Temple and Schur bounds for Fe₂Mn₂ as a butterfly

Sites 1, 2 are Fe³⁺ (s = 5/2); sites 3, 4 are Mn³⁺ (s = 2). H = Σ J Sᵢ·Sⱼ over 5 bonds (model values, cm⁻¹):
J = 18 on 1–2
J = 11 on 2–4
J = 10 on 1–3, 1–4, 2–3
Bound E(S), the lowest energy of total spin S, and find the ground state's spin.

Bounds are rounded outwards (lower ones down, upper ones up), and the squared elements w and the terms of Schur's sum are rounded up. Errors and differences come from the printed numbers.

With S(…) summing spins, H is H₀ = 18 S₁·S₂ + 10 S(1,2)·S(3,4) plus V = S₂·S₄. If S(1,2) and S(3,4) have spins a and b, H₀ has Kambe's levels ε = 4 a(a+1) − 5 b(b+1) + 5 S(S+1) − 157.5. Also S₂·S₄ ≥ −2×(5/2 + 1) = −7.

By Weyl, a sector's nth level is at least its nth ε − 7; ρ is this bound for n = 2. Its first Kambe state has ⟨H⟩ = η ≥ E, where each bond of V adds J × projection factors × the dot product of the groups it joins. V's squared elements w to other states follow from 6j symbols, and only nonzero ones are listed. Temple gives E ≥ η − Σw/(ρ − η) if η < ρ. The Schur complement gives E ≥ L if L < ρ and Σ w/(ε − 7 − L) ≤ η − L.

S = 2, 18 multiplets: (a, b) = (2, 4) at ε = −203.5, (1, 3) at −179.5, (3, 4) at −179.5, (2, 3) at −163.5, …
  η = −203.5 + 1×(1/2)×(1/2)×(−10) = −206, and ρ = −186.5.
  To (1, 3) at −179.5: w < 4.115
  To (3, 4) at −179.5: w < 2.411
  To (2, 3) at −163.5: w < 0.3215
  To (3, 3) at −139.5: w < 0.04133
  Temple: E ≥ −206 − 6.88883/19.5 ≥ −206.354.
  Schur: L = −206.339 works, as 4.115/19.839 + 2.411/19.839 + 0.3215/35.839 + 0.04133/59.839 ≤ 0.2075 + 0.1216 + 0.009 + 0.0007 = 0.3388 ≤ 0.339.

S = 1, 13 multiplets: (a, b) = (3, 4) at ε = −199.5, (2, 3) at −183.5, (1, 2) at −169.5, (4, 4) at −167.5, …
  η = −199.5 + 1×(1/2)×(1/2)×(−15) = −203.25, and ρ = −190.5.
  To (2, 3) at −183.5: w < 3.72
  To (4, 4) at −167.5: w < 0.6945
  To (3, 3) at −159.5: w < 0.2411
  To (4, 3) at −127.5: w < 0.002835
  Temple: E ≥ −203.25 − 4.658435/12.75 ≥ −203.616.
  Schur: L = −203.566 works, as 3.72/13.066 + 0.6945/29.066 + 0.2411/37.066 + 0.002835/69.066 ≤ 0.2848 + 0.0239 + 0.0066 + 0.0001 = 0.3154 ≤ 0.316.

Diagonalization certifies −206.26677 ≤ E(2) ≤ −206.26676. Errors from that upper end, relative to η − E ≈ −206 + 206.26676 = 0.26676, with Schur and Ritz keeping the lowest Kambe states exactly:
  Weyl: ≥ −210.5 (1587%)
  Temple: ≥ −206.354 (33%)
  1 state: ≥ −206.339 (27%), ≤ −206 (100%)
  3 states: ≥ −206.26727 (0.19%), ≤ −206.2622 (1.7%)
  5 states: ≥ −206.26688 (0.045%), ≤ −206.2654 (0.51%)
  9 states: ≥ −206.26677 (<0.01%), ≤ −206.26676 (<0.01%)
Second-order perturbation theory, −206 − 4.115/24 − 2.411/24 − 0.3215/40 − 0.04133/64 ≈ −206.281, is too low by 5.3% of η − E.

For other spins Weyl gives E(3) ≥ −196.5 from (1, 4), E(0) ≥ −184.5 from (4, 4), E(4) ≥ −164.5 from (0, 4), and no less for the rest. So S = 2 is lowest, by between −203.566 + 206.26676 = 2.70076 and −203.25 + 206.26677 = 3.01677 cm⁻¹.